A moment hierarchy for spins 1 on a 13-site fragment of the face-centred cubic lattice

All 13 sites have spin s = 1. H = Σ J Sᵢ·Sⱼ over 21 bonds:
J = 1 on 1–3, 1–4, 2–5, 2–6, 3–7, 4–6, 4–7, 4–8, 5–9, 6–8, 6–9, 7–8, 7–12, 8–9, 8–12, 8–13, 9–13, 10–11, 10–12, 11–13, 12–13
It has 1,594,323 states and 6 site symmetries. Enclose its ground-state energy E₀.

Bounds are rounded outwards (lower ones down, upper ones up). Gaps and percentages come from the printed bounds.

Luttinger–Tisza. As a matrix, J + diag(μ) ⪰ 0 for μ = 1.98 on {1,2,3,5,10,11}, 3.03 on {4,6,7,9,12,13} and 1.29 on {8}. Then H + ½Σ μSᵢ² is a sum of squares, and E₀ ≥ −½Σ μ s(s+1) = −½(6×1.98×2 + 6×3.03×2 + 1.29×2) ≥ −31.350. With s² instead, unentangled states have ⟨H⟩ ≥ −15.675.

Or split H into solvable pieces and their symmetry images, and add up the minima. S(A) sums the spins on the sites A:
  S(1,7)·S(3,4) ≥ −2×(2 + 1) = −6; likewise S(2,9)·S(5,6) and S(10,13)·S(11,12)
  0.5 S(4,6,8)² ≥ 0; likewise S(7,8,12)² and S(8,9,13)²
Subtract the squares' s(s+1) terms, 4.5×2 = 9. So E₀ ≥ −3×6 − 9 = −27. Luttinger–Tisza's optimum would make S(1,7)·S(3,4) ≈ −7.8, below its minimum.

Singlets on 1–4, 2–6, 5–9, 7–12, 8–13, 10–11 give E₀ ≤ −6×2 = −12.

Matrix-product states of spin 0 keeping 10, 30, 100 and 141 multiplets (1 s) certify E₀ ≤ −20.984, −21.056, −21.057 and −21.057. From below, minimize ⟨H⟩ over moments that obey ⟨O†O⟩ ≥ 0 for O in a growing span of operators, and two commutator conditions that any ground state meets. Quadratics are Sᵢ·Sⱼ, Sᵢ×Sⱼ and the symmetric traceless tensors SᵢᵃSⱼᵇ (also with i = j). Gaps are relative to the best trial energy, −21.057:
  the identity and the 13 spins, which is Luttinger–Tisza with the best μ (16 moments, <0.1 s): E₀ ≥ −31.284, gap 49%
  + quadratics on the 21 bonds (163 moments, 0.1 s): E₀ ≥ −21.718, gap 3.1%
  + quadratics on 48 pairs within distance 2 (411 moments, 0.4 s): E₀ ≥ −21.415, gap 1.7%
  + quadratics on all 78 pairs (558 moments, 1 s): E₀ ≥ −21.370, gap 1.5%
  + ⟨[H, Sᵢ·Sⱼ×Sₖ]⟩ = 0 (558 moments, 0.9 s): E₀ ≥ −21.346, gap 1.4%
  + ⟨[O†, [H, O]]⟩ ≥ 0 (558 moments, 3 s): E₀ ≥ −21.281, gap 1.1%
  + Sᵢ(Sⱼ·Sₖ) and Sᵢ·Sⱼ×Sₖ on connected sites (2337 moments, 8 s): E₀ ≥ −21.116, gap 0.28%
So −1.6244 ≤ E₀/13 ≤ −1.6197. Entanglement gains at least −15.675 + 21.057 = 5.382, and the enclosure's width, 0.059, is 1.1% of that.

The quadratics gain 9.914 in reaching −21.370. That bound falls to −22.049 (7% of the gain lost) without Sᵢ·Sⱼ, falls to −25.245 (39% of the gain lost) without Sᵢ×Sⱼ and falls to −21.384 (under 1% of the gain lost) without the tensors.

Uncertified mean ⟨Sᵢ·Sⱼ⟩ in the last relaxation (trial state in brackets), for 42 of the 78 pairs:
  distance 1: −1.532 (−1.529) on 3 pairs like 1–3, −1.326 (−1.321) on 6 pairs like 1–4, −0.968 (−0.969) on 3 pairs like 4–6, −1.078 (−1.077) on 3 pairs like 4–7, −0.405 (−0.401) on 6 pairs like 4–8
  distance 2: 0.687 (0.694) on 6 pairs like 1–6, 0.901 (0.903) on 6 pairs like 1–7
  distance 3: −0.620 (−0.632) on 3 pairs like 1–2
  distance 4: 0.568 (0.583) on 6 pairs like 1–5
The pieces' gap of 28% arises as the trial state's unrounded correlations give S(1,7)·S(3,4) ≈ −5.25 against −6 and 0.5 S(4,6,8)² ≈ 1.2 against 0.

With ⟨H⟩ at most the trial energy, quadratics and commutators certify that in any ground state ⟨Sᵢ·Sⱼ⟩, averaged over the 6 pairs like 4–8, is in [−0.52, −0.277], out of [−2, 1]. Likewise S(S+1) ≤ 1.5, so the total spin is 0.